Bounds from concavity in the Hubbard model on the chain of edge-sharing hexagons at n = 1

Spin-½ electrons move on an infinite one-dimensional lattice with sites A, B, C and D in each cell. Each cell's bonds, with the far end's cell offset in brackets, are of two types:
  α (legs): A–B, C–D, B–A(1), D–C(1), with t = 1
  β (rungs): A–C, with t = 1.5
Coordination numbers are 3 for A and C, and 2 for B and D.

  H = −Σ_bonds t T_ij + Σ_sites (U/2) q_i²,

with T_ij = Σ_σ (c†_iσ c_jσ + h.c.) and q_i = n_i − 1. Here U = 2. There is n = 1 electron per site, and e is the ground-state energy per site. Let x = 1.5 be the hopping on the β bonds. What do energy bounds at other values of x prove about w = ⟨∂H/∂x⟩ per site, in any ground state at x = 1.5?

Bounds on e and w are rounded outwards (lower ones down, upper ones up). Gaps come from the printed numbers.

Here w = −0.25⟨T_ij on β bonds⟩, averaged over equivalent terms. The ground state at x = 1.5 is a trial state at any other x, so e(x) ≤ e(1.5) + (x − 1.5)w. A lower bound at a larger x therefore limits w from below, and one at a smaller x from above.

Lower bounds come from Anderson's argument. In a symmetry-averaged state equivalent terms have equal means, so one cell of H has the same mean as any cluster operator h with the same total coefficient for each type of term. That mean is at least the lowest level of h over all particle numbers. The equivalent sites are A ~ C and B ~ D. The coefficients are optimized on the sites B0 A1 B1 C1, and then on A0 B0 C0 D0 A1 B1 C1 D1, there with T_ij and S_i·S_j allowed on further pairs (S_i the spin at i), in 6 s a point. Sites are named by position, so B1 is site B of cell 1. Upper bounds are from matrix-product states of bond dimension up to 56. The gap between the two is given relative to the energy that the upper bound gains over uncorrelated sites, filled at random so as to minimize just the on-site terms. These have energy 0.

At x = 1.5, with sites numbered from 1 as listed, the coefficients on four sites round to
  h = −4(T_12 + T_23)/2 − 1.5 T_24 + 2.19 q_2² − 0.19 q_4² + 2(q_1² + q_3²)/2.
With 0, 1, 2, … electrons the lowest levels are about 4.00, −0.77, −4.28, −4.909, −4.909, −4.909, −4.28, −0.77, 4.00. The proved minimum gives e ≥ −4.9094/4 ≥ −1.228.

At x = 3, the coefficients on four sites round to
  h = −4(T_12 + T_23)/2 − 3 T_24 + 2.52 q_2² − 0.52 q_4² + 2(q_1² + q_3²)/2.
The levels are about 4.00, −1.68, −5.91, −6.66, −6.928, −6.66, −5.91, −1.68, 4.00. The proved minimum gives e ≥ −6.9283/4 ≥ −1.733.

The table's other lower bounds, including all those on 8 sites, come from separate certificates that are not shown. Unless stated otherwise, what follows uses the better lower bound in each row.
x | lower bound, 4 sites | lower bound, 8 sites | upper bound | gap
0 | −1.032 | −0.981 | – | –
0.375 | −1.045 | −0.993 | – | –
0.75 | −1.082 | −1.027 | −0.914 | 12%
1.125 | −1.144 | −1.085 | – | –
1.5 | −1.228 | −1.164 | −1.096 | 6.2%
2.25 | −1.452 | −1.380 | – | –
3 | −1.733 | −1.650 | −1.622 | 1.7%
4.5 | −2.361 | −2.276 | – | –
6 | −3.038 | −2.957 | – | –

The chords from x = 1.5 are:
  to 0: w ≤ (−1.096 + 0.981)/1.5 ≤ −0.076
  to 0.375: w ≤ (−1.096 + 0.993)/1.125 ≤ −0.091
  to 0.75: w ≤ (−1.096 + 1.027)/0.75 ≤ −0.092
  to 1.125: w ≤ (−1.096 + 1.085)/0.375 ≤ −0.029
  to 2.25: w ≥ (−1.380 + 1.096)/0.75 ≥ −0.379
  to 3: w ≥ (−1.650 + 1.096)/1.5 ≥ −0.370
  to 4.5: w ≥ (−2.276 + 1.096)/3 ≥ −0.394
  to 6: w ≥ (−2.957 + 1.096)/4.5 ≥ −0.414
So −0.370 ≤ w ≤ −0.092, from x = 3 and 0.75. The trial state has −0.288 (uncertified). With four sites the range is −0.422 to −0.045. The short chord to 2.25 is not the best, and over so small a step the gap 0.068 amounts to 0.091 in w.

At x = 0.75 the best chords go to 2.25 and 0: w ≥ (−1.380 + 0.914)/1.5 ≥ −0.311 and w ≤ (−0.914 + 0.981)/0.75 ≤ 0.090, against −0.190 in the trial state.
At x = 3 the best chords go to 4.5 and 2.25: w ≥ (−2.276 + 1.622)/1.5 ≥ −0.436 and w ≤ (−1.622 + 1.380)/0.75 ≤ −0.322, against −0.398 in the trial state.
Thus w falls by at least 0.011 from x = 0.75 to 3. Concavity also fills in the table: e(1.875) is at least the average of −1.164 and −1.380, so at least −1.272, and at most −1.096 + 0.375 × (−0.092) ≤ −1.130.